Saturation field of competing exchange on the Kekulé honeycomb lattice, J = (−1, 0.6)

Spins 1/2 sit on the infinite Kekulé honeycomb lattice. Its 2D cell has six sites (A1 to A6), and A6(0,−1) is A6 shifted by (0,−1) cells. Each cell's nine bonds form two symmetry classes:
class 1, J₁ = −1: A1–A2, A1–A4, A2–A3, A3–A6, A4–A5, A5–A6 (making hexagons)
class 2, J₂ = 0.6: A1–A6(0,−1), A2–A5(1,−1), A3–A4(1,0) (making dimers)
H = Σ J Sᵢ·Sⱼ − h Σ Sᶻᵢ counts each bond once, with ħ = 1. Bound h*, the least h at which the fully polarized state is a ground state.

Bounds are rounded outwards (lower ones down, upper ones up), and a tiny safety margin can shift even round values. Gaps come from the printed bounds.

Let p₁, p₂ average the singlet projector Π = 1/4 − S·S by class, and n average ν = 1/2 − Sᶻ. A cell's energy exceeds the polarized state's by 6p₁ − 1.8 p₂ + 6hn. Since 0 ≤ Πᵢⱼ ≤ νᵢ + νⱼ, and the antiferromagnetic couplings sum to 0.6 at A1, h* ≤ 0.6.

Give a magnon, or one flipped spin, the amplitudes u = 3, 3, 2, 2, 3, 3 on A1, A2, A3, A4, A5, A6, changing sign with each step along the second axis. A bond's Π is then (Δu)²/2, and by class Σ(Δu)² is 4 × 1² = 4 and 2 × 6² = 72. So h* ≥ (−4 + 0.6 × 72)/(2 × 44) = 49/110 > 0.445.

This optimized state lies below the polarized one for h under its entry, by interval arithmetic.
state | h* ≥
one magnon, with Bloch phases (120°, −120°) per cell | 0.478
A search for compact bound states of two, three or four magnons found none that beats one magnon.

Spread the coefficients of 6p₁ − 1.8 p₂ + 6hn over a cluster to make an operator W, perhaps with added terms whose weights cancel over equivalent places. If W ≥ 0, then summing its symmetry copies shows that no state lies below the polarized one, so h* ≤ h. Here are two of 18 clusters tried with tuned weights, each the best trade-off of bound and simplicity in its size range:
I, a class-2 bond with one of its four neighbours: A1, A6(0,−1), A4
II, a hexagon: A1, A4, A3(−1,0), A2(−1,0), A5(0,−1), A6(0,−1)
The table has the best h at which a search by Newton's method certified each, to 0.001, with the number of free weights in brackets.
cluster | sites | equal weights | tuned weights | added pair terms | added three-site terms | gap relative to 0.478 | seconds
I | 3 | 0.719 | 0.601 (2) | none free | not run | 26% | 0.1
II | 6 | 0.480 | none free | none free | none free | 0.42% | 0.1

At h = 0.48, number the sites of II from 1 to 6 and share out these weights evenly:
Π, class 1, total 6: 6 over 1–2, 3–4, 5–6
Π, class 2, total −1.8: −1.8 over 1–6, 2–3, 4–5
ν, total 2.88: 2.88 over 1, 2, 3, 4, 5, 6
With 1 to 6 flipped spins, W's lowest levels are 0.0010, 0.11, 0.28, 1.1, 1.9, 2.9. Interval Cholesky factorization proves W ≥ 0.0010 outside the polarized state, where it vanishes, so h* ≤ 0.48.

So 0.478 ≤ h* ≤ 0.480. The two sides are only 0.002 apart.